Entropy of the hard-core lattice gas on the bilayer square lattice

The infinite bilayer square lattice has sites A and B in each cell (x,y). The bonds are A–A(1,0), A–A(0,1), A–B, B–B(1,0), B–B(0,1) and their translates, where a bare letter means cell 0. Each site holds n = 0 or 1 particles. The Boltzmann weight has a factor (1 − nᵢnⱼ) for each bond. Z sums these weights on a box of N sites with free boundaries. Bound p = lim (ln Z)/N, the entropy per site.

Bounds are rounded outwards (lower ones down, upper ones up). Gaps and percentages come from the printed numbers, unless stated otherwise.

Label sublattices by x + y mod 2, and give the states 0, 1 independent probabilities (1/2, 1/2) on A₀ and B₁; (1, 0) on A₁ and B₀, which breaks no exclusion. No state has an entropy above p, so p ≥ 0.3465.

Order the sites by y, then x, then letter, and write the weight as a product of one factor W per site, which depends on that site and on a few earlier ones, its shield. Summing over the last site turns its W into a number R(shield), and so on backwards, so each site multiplies Z by between min R and max R. Moving a positive factor from some sites in one W to their translates in another leaves p unchanged, and can make R more even. Each site is numbered 0, and its shield 1, 2, … is the first k of its list, but always includes those before the semicolon, with which it interacts.
A: A(−1,0), A(0,−1); B(−1,0), A(1,−1), B(0,−1), B(1,−1), A(2,−1), B(2,−1), A(3,−1), A(−2,0), B(3,−1), B(−2,0), A(4,−1), A(−3,0)
B: A, B(−1,0), B(0,−1); B(1,−1), B(2,−1), A(1,−1), A(−1,0), A(2,−1), B(3,−1), B(−2,0), A(3,−1), A(−2,0), B(4,−1), B(−3,0)
States that break an exclusion within the shield cannot occur, and are left out.

With nothing moved, only the sites that interact with site 0 matter.
A: W = (1 − n₀n₁)(1 − n₀n₂), so R(00) = 2, R(01) = R(10) = R(11) = 1.
B: W = (1 − n₀n₁)(1 − n₀n₂)(1 − n₀n₃), so R(000) = 2, and otherwise R = 1.
Hence 1 × 1 ≤ e^(2p) ≤ 2 × 2, and 0.000 ≤ p ≤ 0.694.

At k = 2, move factors from 1 of A to 0 of A; 2 of A to 0 of A; 1 of B to 0 of A; 2 of B to 0 of B and 3 of B to 0 of B.
A: W = (1 − n₀n₁)(1 − n₀n₂) · (4/5)^(2n₀ − n₁ − n₂) · (5/6)^n₀, so R(00) = 1 + 8/15 = 23/15, R(01) = R(10) = 5/4, R(11) = 25/16.
B: W = (1 − n₀n₁)(1 − n₀n₂)(1 − n₀n₃) · (6/5)^(−2n₀ + n₁ + n₂ + n₃), so R(000) = 1 + 25/36 = 61/36, R(001) = R(010) = R(100) = 6/5, R(011) = R(101) = R(110) = 36/25, R(111) = 216/125.
Hence 5/4 × 6/5 ≤ e^(2p) ≤ 25/16 × 216/125, and 0.202 ≤ p ≤ 0.497.

At k = 4, move factors from 1 of A to 0 of A; 2 of A to 0 of A; 1 of B to 0 of A; 2 of B to 0 of B; 3 of B to 0 of B and 1,2 of A to 0,4 of A.
A: With the exclusion already obeyed on 1–3 and 2–4, W = (1 − n₀n₁)(1 − n₀n₂) · (5/7)^(2n₀ − n₁ − n₂) · (5/6)^n₀ · (9/7)^(n₀n₄ − n₁n₂), so R(0000) = R(0010) = 1 + 125/294 = 419/294, R(0001) = R(0011) = 1 + 375/686 = 1061/686, R(1100) = 343/225, and otherwise R = 7/5.
B: With the exclusion already obeyed on 3–4, W = (1 − n₀n₁)(1 − n₀n₂)(1 − n₀n₃) · (6/5)^(−2n₀ + n₁ + n₂ + n₃), so R(0000) = R(0001) = 1 + 25/36 = 61/36, R(0110) = R(1010) = R(1100) = R(1101) = 36/25, R(1110) = 216/125, and otherwise R = 6/5.
Hence 7/5 × 6/5 ≤ e^(2p) ≤ 1061/686 × 216/125, and 0.259 ≤ p ≤ 0.492.

Next, arbitrary moved factors are optimized for each side separately, the lower one by a local search. The upper bound is then the Markov entropy decomposition, which replaces the entropy per site by that of a site given its shield. Gaps are relative to Δ ≈ 0.384, the midpoint of the best bounds.
k | shield states | p ≥ | p ≤ | gap/Δ | time
2 | 12 | 0.346 | 0.482 | 35% | 0.1 s
3 | 14 | 0.346 | 0.441 | 25% | 0.09 s
4 | 21 | 0.346 | 0.415 | 18% | 0.1 s
5 | 35 | 0.359 | 0.396 | 9.6% | 0.1 s
6 | 57 | 0.368 | 0.396 | 7.3% | 0.1 s
8 | 111 | 0.376 | 0.390 | 3.6% | 0.1 s
10 | 305 | 0.3782 | 0.3867 | 2.2% | 0.3 s
12 | 635 | 0.3810 | 0.3858 | 1.3% | 0.5 s
14 | 1,890 | 0.3821 | 0.3855 | 0.89% | 6 s

Adding B(0,−1) for A and B(2,−1) for B at k = 5 divides the gap by 1.9, while adding B(1,−1) for A and A(1,−1) for B at k = 6 removes 24% of it. The table's lower bounds first beat the product state's at k = 5. The Bethe approximation, 0.3741, lies 2.1% of Δ below the best lower bound. At k = 10, the upper bound is 0.694 with nothing moved, 0.4813 with one-site factors, 0.4018 with pairs, 0.3876 with triples and 0.3867 with four-site factors, as with all factors. Leaving one site that doesn't interact with site 0 out of a k = 10 shield raises the unrounded upper bound by these shares of Δ: for A, B(−1,0) 5.8%, A(1,−1) 4.1%, B(0,−1) 4.1%, B(1,−1) 0.73%, A(2,−1) 0.39%, B(2,−1) 0.83%, A(3,−1) 0.29%, A(−2,0) 0.33%; for B, B(1,−1) 3.5%, B(2,−1) 0.31%, A(1,−1) 0.45%, A(−1,0) 0.71%, A(2,−1) 0.57%, B(3,−1) 0.30%, B(−2,0) 0.31%.

The local distribution that attains the k = 14 upper bound has, uncertified, ⟨nᵢ⟩ = 0.219, against 0.250 in the product state. With an added weight w^(nᵢ) for each site, w = 5/6 gives p ≤ 0.3472 and w = 6/5 gives p ≤ 0.4271. As p is convex in ln w, with slope ⟨nᵢ⟩, chords to p ≥ 0.3821 prove 0.191 ≤ ⟨nᵢ⟩ ≤ 0.247, averaged over sites.